A strict-correlation bound on the ground state of three electrons hopping on 8 sites of a triangular lattice

A finite lattice model has three spin-polarized electrons, at most one per site. Along two unit vectors at 60°, the sites are A (1,0), B (2,0), C (0,1), D (1,1), E (2,1), F (3,1), G (1,2), H (2,2):

   A B
  C D E F
     G H

The gate-screened pair energy 200(1/r − 1/√(r² + 36)) is rounded to w = 167, 83, 68, 45, 37 at squared distances r² = 1, 3, 4, 7, 9. A trap 33r² around D gives the rounded site energies v = A 33, B 33, C 33, D 0, E 33, F 132, G 33, H 99. With n_i counting the particles on site i, the Hamiltonian is Ĥ = T + Σ v_i n_i + W, where W is the total repulsion and T hops with amplitude −t = −30 along the bonds AB, AC, AD, BD, BE, CD, DE, DG, EF, EG, EH, FH, GH. E₀ is its lowest eigenvalue.

Bounds are rounded outwards (lower ones down, upper ones up). Gaps come from the printed numbers.

The pair energies are
    B   C   D   E   F   G   H
A 167 167 167  83  45  68  45
B      83 167 167  83  83  68
C         167  68  37  83  45
D             167  68 167  83
E                 167 167 167
F                      83 167
G                         167

Upper bounds. Without hopping, the best configuration (list of occupied sites) is BCG, with repulsion 83 + 83 + 83 = 249 and site energy 99, so E₀ ≤ 348. A trial vector from diagonalizing 56 states gives E₀ ≤ 246.36, with ⟨n⟩ = A 0.19, B 0.74, C 0.87, D 0.14, E 0.21, F 0.10, G 0.35, H 0.40. Gaps are relative to the 101.64 that hopping gains.

Lower bounds. For any potential u, Ĥ = (T + Σ (v_i + u_i) n_i) + (W − Σ u_i n_i). The first part describes free fermions, and is at least the sum of its lowest filled levels, which are rounded down here. The second is classical, and is at least its minimum over the 56 configurations.
1. Take u = 0. The filled levels sum to −79.53 − 9.72 + 27.33 = −61.92. The classical minimum is 196, at AFG (tied with BCH). So E₀ ≥ 134.08 (gap 110%).
2. Take u = −v, which leaves bare hopping. The filled levels sum to −106.48 − 58.69 − 6.28 = −171.45. The classical minimum is 249 + 99 = 348, at BCG. So E₀ ≥ 176.55 (gap 69%).
3. Take the mean field of the trial occupations, Σ_{j≠i} w_ij ⟨n_j⟩, rounded and shifted: u = (174, 45, 0, 252, 182, 61, 98, 38). The filled levels sum to 18.96 + 55.29 + 86.27 = 160.52. The classical minimum is 280 − 487 = −207, at ADF. So E₀ ≥ −46.48 (gap 288%).
4. Maximize over u, which is Kohn–Sham theory with the strictly correlated functional, and round: u = (83, 83, 68, 167, 137, 0, 68, 15). The filled levels sum to 26.26 + 60.19 + 105.01 = 191.46. The classical minimum is 318 − 288 = 30, at ACE (tied with ADE, ADF, ADH, AEG, BCE, BCG, BCH and CDE). So E₀ ≥ 221.46 (gap 24%).

Before u is rounded, mixtures of the free ground states and of the classical minima share one density, A 0.35, B 0.65, C 0.75, D 0.18, E 0.20, F 0.12, G 0.38, H 0.37 (uncertified). The determinant of the filled levels is itself a trial state, with energy at most 255.5. The gap of 24.90 has two sources: the trial vector lies 6.61 above step 4's sum of levels and 18.29 above its classical minimum. Eight of the vector's likeliest configurations are
configuration | repulsion W | Σu | W − Σu above its minimum | probability
BCH | 83 + 68 + 45 = 196 | 166 | 0 | 0.242
BCG | 83 + 83 + 83 = 249 | 219 | 0 | 0.228
BCE | 83 + 167 + 68 = 318 | 288 | 0 | 0.092
BCF | 83 + 83 + 37 = 203 | 151 | 22 | 0.057
CDH | 167 + 45 + 83 = 295 | 250 | 15 | 0.043
ACH | 167 + 45 + 45 = 257 | 166 | 61 | 0.037
ACG | 167 + 68 + 83 = 318 | 219 | 69 | 0.031
ABG | 167 + 68 + 83 = 318 | 234 | 54 | 0.029

Changing the hopping, with u optimized anew and each gap relative to that hopping's gain:
t | E₀ ≥, with u = 0 | E₀ ≥, best u | E₀ ≤ | gap
3 | 253.4 | 345.34 | 346.54 | 82%
10 | 229.6 | 322.26 | 332.27 | 64%
30 | 134.0 | 221.46 | 246.36 | 24%
100 | −252.0 | −169.39 | −136.12 | 6.9%
300 | −1388.6 | −1305.79 | −1270.08 | 2.2%